Rydberg blockade on a 12-site patch of the maple-leaf lattice, at detuning Δ = 2

12 atoms sit on a triangular grid of spacing 1 (dots are empty):
   1   2   3
 4   5   6
   .   7   8
 .   9  10
  11  12   .
A radius of 1.9 blockades 33 pairs. No such pair may be doubly excited. In units of half the Rabi frequency, H = −Σ σˣᵢ − Δk on the allowed configurations, where k counts excited atoms and Δ = 2. Bound the lowest energy E₀.

Bounds, including those on Hψ/ψ, ⟨k⟩ and the cliques' levels, are rounded outwards (lower ones down, upper ones up). Widths come from the printed bounds.

Keeping the blockade only inside the cliques {1,2,4}, {3}, {5,6,7,8}, {9,10,11,12} enlarges the space, which can only lower the energy. Each clique is then a superatom whose drive grows as √size, with lowest level −(2 + √(4 + 4×4))/2 > −3.237, −(2 + √(4 + 4×3))/2 = −3 and −(2 + √(4 + 4×1))/2 > −2.415, so E₀ ≥ −2×3.237 − 3 − 2.415 = −11.889.

Off-diagonal elements are ≤ 0, so E₀ ≥ min Hψ/ψ for any ψ > 0 (Barta). The N(k) configurations with k excitations leave at most F(k) atoms free to be excited. Take ψ = 1ᵏ. Then Hψ/ψ (last column) is lowest for an excited set that leaves the most free:
k | N | such a set | its free atoms | F | −k − 2k − F ≥
0 | 1 | {} | {1…12} | 12 | −12
1 | 12 | {11} | {1…8} | 8 | −11
2 | 33 | {1,3} | {7,9,10,11,12} | 5 | −11
3 | 20 | {1,3,7} | {11} | 1 | −10
4 | 1 | {1,3,7,11} | {} | 0 | −12
So this ψ gives E₀ ≥ −12.00. From above, ψ = 1.3ᵏ weights the rows by N×1.69ᵏ ≈ 1, 20.3, 94.3, 96.5, 8.16. The unrounded weights give ⟨k⟩ ≥ 2.411, so E₀ ≤ −(2 + 2/1.3)⟨k⟩ ≤ −8.53.

Now let ψ be any function of k. Barta gives E₀ ≥ −10.73 if every ratio r(k) = ψ(k+1)/ψ(k) has F(k)r(k) ≤ 10.73 − 2k − k/r(k−1). Rounding each down:
  r(0) = 10.73/12 → 0.894
  r(1) = (10.73 − 2 − 1/0.894)/8 → 0.951
  r(2) = (10.73 − 4 − 2/0.951)/5 → 0.925
  r(3) = (10.73 − 6 − 3/0.925)/1 → 1.486
and finally 10.73 − 8 − 4/1.486 ≈ 0.038 ≥ 0. This is a tridiagonal eigenproblem with squared off-diagonals (k+1)F(k) = 12, 16, 15, 4. Rayleigh's upper bound replaces F(k) by its mean (k+1)N(k+1)/N(k), giving 12, 2²×33/12 ≈ 11.0, 3²×20/33 ≈ 5.45, 4²×1/20 ≈ 0.800.

Or each excited atom brings its own factor:
atoms | neighbours | factor | true occupation ≈
11 | 11: {9,10,12} | 1.52 | 0.81
1 | 1: {2,4,5,6} | 1.52 | 0.83
3 | 3: {2,5,6,8} | 1.55 | 0.83
4 | 4: {1,2,5,7} | 0.7 | 0.01
12 | 12: {7,9,10,11} | 0.65 | 0.01
2 | 2: {1,3…7} | 0.65 | 0.001
8 | 8: {3,5,6,7,9,10} | 0.65 | 0.01
9 | 9: {5,7,8,10,11,12} | 0.63 | 0.01
10 | 10: {6,7,8,9,11,12} | 0.39 | 0.01
6 | 6: {1,2,3,5,7,8,10} | 0.63 | 0.001
5 | 5: {1,2,3,4,6,7,8,9} | 0.25 | 0.0003
7 | 7: {2,4,5,6,8,9,10,12} | 1.52 | 0.79
Of the 67 configurations, none is worse than the first of these three:
  none excited, all free: −3×1.52 − 3×0.65 − 1.55 − 0.7 − 0.25 − 2×0.63 − 0.39 ≥ −10.660
  {3,4,10} excited, none free: −6 − 1/1.55 − 1/0.7 − 1/0.39 ≥ −10.638
  {1,3,7,11} excited, none free: −8 − 3/1.52 − 1/1.55 ≥ −10.619
So E₀ ≥ −10.660, against −12.00 with one factor.

Barta's and Rayleigh's bounds, each optimized separately, with parameters counted after symmetry and widths relative to the 1.7157 that driving provably gains below −8:
  ψ(k), from the two tridiagonal eigenvalues (4 parameters): [−10.7204, −8.8521], 109%
  a factor per excited atom (12 parameters): [−10.6264, −9.7053], 54%
  × a function of k (15 parameters): [−10.0390, −9.7089], 19%
  × a factor per free atom (26 parameters): [−9.7631, −9.7149], 2.8%
  × pair factors at distance 2 in the blockade graph (46 parameters, 0.1 s): [−9.7334, −9.7152], 1.1%
  eigenvector (all 67 configurations): [−9.7158, −9.7157]

Eigenvectors also give E₀ ≥ −8.9114 at Δ = 1.75 and −10.5584 at 2.25. By concavity in Δ, the ground state's ⟨k⟩ lies between 4(9.7157 − 8.9114) = 3.2172 and 4(10.5584 − 9.7157) = 3.3708. So a measurement finds the one maximum independent set with probability ≥ ⟨k⟩ − 3 ≥ 0.2172 (numerically 0.48).